Rydberg blockade on a 13-site fragment of the body-centred cubic lattice, at detuning Δ = 0

Among 13 atoms, the blockaded pairs are 1–2, 1–3, 2–4, 3–4, 4–6, 5–8, 5–9, 6–9, 6–11, 7–10, 7–11, 8–12, 9–12, 10–13, 11–13. No such pair may be doubly excited. In units of half the Rabi frequency, H = −Σ σˣᵢ − Δk on the allowed configurations, where k counts excited atoms and Δ = 0. Bound the lowest energy E₀.

Bounds, including those on Hψ/ψ, ⟨k⟩ and the cliques' levels, are rounded outwards (lower ones down, upper ones up). Widths come from the printed bounds.

Keeping the blockade only inside the cliques {1,3}, {2}, {4,6}, {5,9}, {7,11}, {8,12}, {10,13} enlarges the space, which can only lower the energy. Each clique is then a superatom whose drive grows as √size, with lowest level −√2 > −1.415 and −√1 = −1, so E₀ ≥ −6×1.415 − 1 = −9.49.

Off-diagonal elements are ≤ 0, so E₀ ≥ min Hψ/ψ for any ψ > 0 (Barta). The N(k) configurations with k excitations leave at most F(k) atoms free to be excited. Take ψ = 0.73ᵏ. Then Hψ/ψ (last column) is lowest for an excited set that leaves the most free:
k | N | such a set | its free atoms | F | −k/0.73 − 0.73F ≥
0 | 1 | {} | {1…13} | 13 | −9.49
1 | 13 | {1} | {4…13} | 10 | −8.67
2 | 63 | {2,3} | {5…13} | 9 | −9.31
3 | 142 | {1,5,12} | {4,6,7,10,11,13} | 6 | −8.49
4 | 153 | {2,3,5,12} | {6,7,10,11,13} | 5 | −9.13
5 | 78 | {2,3,5,6,12} | {7,10,13} | 3 | −9.04
6 | 17 | {2,3,5,6,7,12} | {13} | 1 | −8.95
7 | 1 | {2,3,5,6,7,12,13} | {} | 0 | −9.59
So this ψ gives E₀ ≥ −9.59. From above, ψ = 0.65ᵏ weights the rows by N×0.4225ᵏ ≈ 1, 5.49, 11.2, 10.7, 4.88, 1.05, 0.0967, 0.00240. The unrounded weights give ⟨k⟩ ≥ 2.479, so E₀ ≤ −(2/0.65)⟨k⟩ ≤ −7.62.

Now let ψ be any function of k. Barta gives E₀ ≥ −8.93 if every ratio r(k) = ψ(k+1)/ψ(k) has F(k)r(k) ≤ 8.93 − k/r(k−1). Rounding each down:
  r(0) = 8.93/13 → 0.6869
  r(1) = (8.93 − 1/0.6869)/10 → 0.7474
  r(2) = (8.93 − 2/0.7474)/9 → 0.6948
  r(3) = (8.93 − 3/0.6948)/6 → 0.7687
  r(4) = (8.93 − 4/0.7687)/5 → 0.7452
  r(5) = (8.93 − 5/0.7452)/3 → 0.7401
  r(6) = (8.93 − 6/0.7401)/1 → 0.8229
and finally 8.93 − 7/0.8229 ≈ 0.42 ≥ 0. This is a tridiagonal eigenproblem with squared off-diagonals (k+1)F(k) = 13, 20, 27, 24, 25, 18, 7. Rayleigh's upper bound replaces F(k) by its mean (k+1)N(k+1)/N(k), giving 13, 2²×63/13 ≈ 19.4, 3²×142/63 ≈ 20.3, 4²×153/142 ≈ 17.2, 5²×78/153 ≈ 12.7, 6²×17/78 ≈ 7.85, 7²×1/17 ≈ 2.88.

Or each excited atom brings its own factor:
atoms | neighbours | factor | true occupation ≈
1, 8, 10 | 1: {2,3} | 0.65 | 0.13
2, 3, 5, 7, 12, 13 | 2: {1,4} | 0.76 | 0.30
4, 9, 11 | 4: {2,3,6} | 0.65 | 0.09
6 | 6: {4,9,11} | 0.76 | 0.27
Of the 468 configurations, none is worse than the first of these three:
  {1,4,8,9,10,11} excited, none free: −6/0.65 ≥ −9.231
  none excited, all free: −6×0.65 − 7×0.76 ≥ −9.220
  {2,3,5,6,7,12,13} excited, none free: −7/0.76 ≥ −9.211
So E₀ ≥ −9.231, against −9.59 with one factor.

Barta's and Rayleigh's bounds, each optimized separately, with parameters counted after symmetry and widths relative to the 7.7698 that driving provably gains:
  ψ(k), from the two tridiagonal eigenvalues (7 parameters): [−8.9282, −7.6463], 16%
  a factor per excited atom (4 parameters): [−9.2196, −7.7154], 19%
  × a function of k (10 parameters): [−8.7279, −7.7267], 13%
  × a factor per free atom (14 parameters): [−7.8648, −7.7674], 1.3%
  × second-neighbour pair factors (16 parameters): [−7.8358, −7.7678], 0.88%
  eigenvector (all 468 configurations): [−7.7699, −7.7698]

Elsewhere ψ(k) gives [−2.85, −2.77] at Δ = −4, [−17.86, −15.80] at Δ = 2 and [−140.36, −140.14] at Δ = 20. For large Δ the ends approach −7Δ − 7/Δ and −7Δ − 2.88/Δ.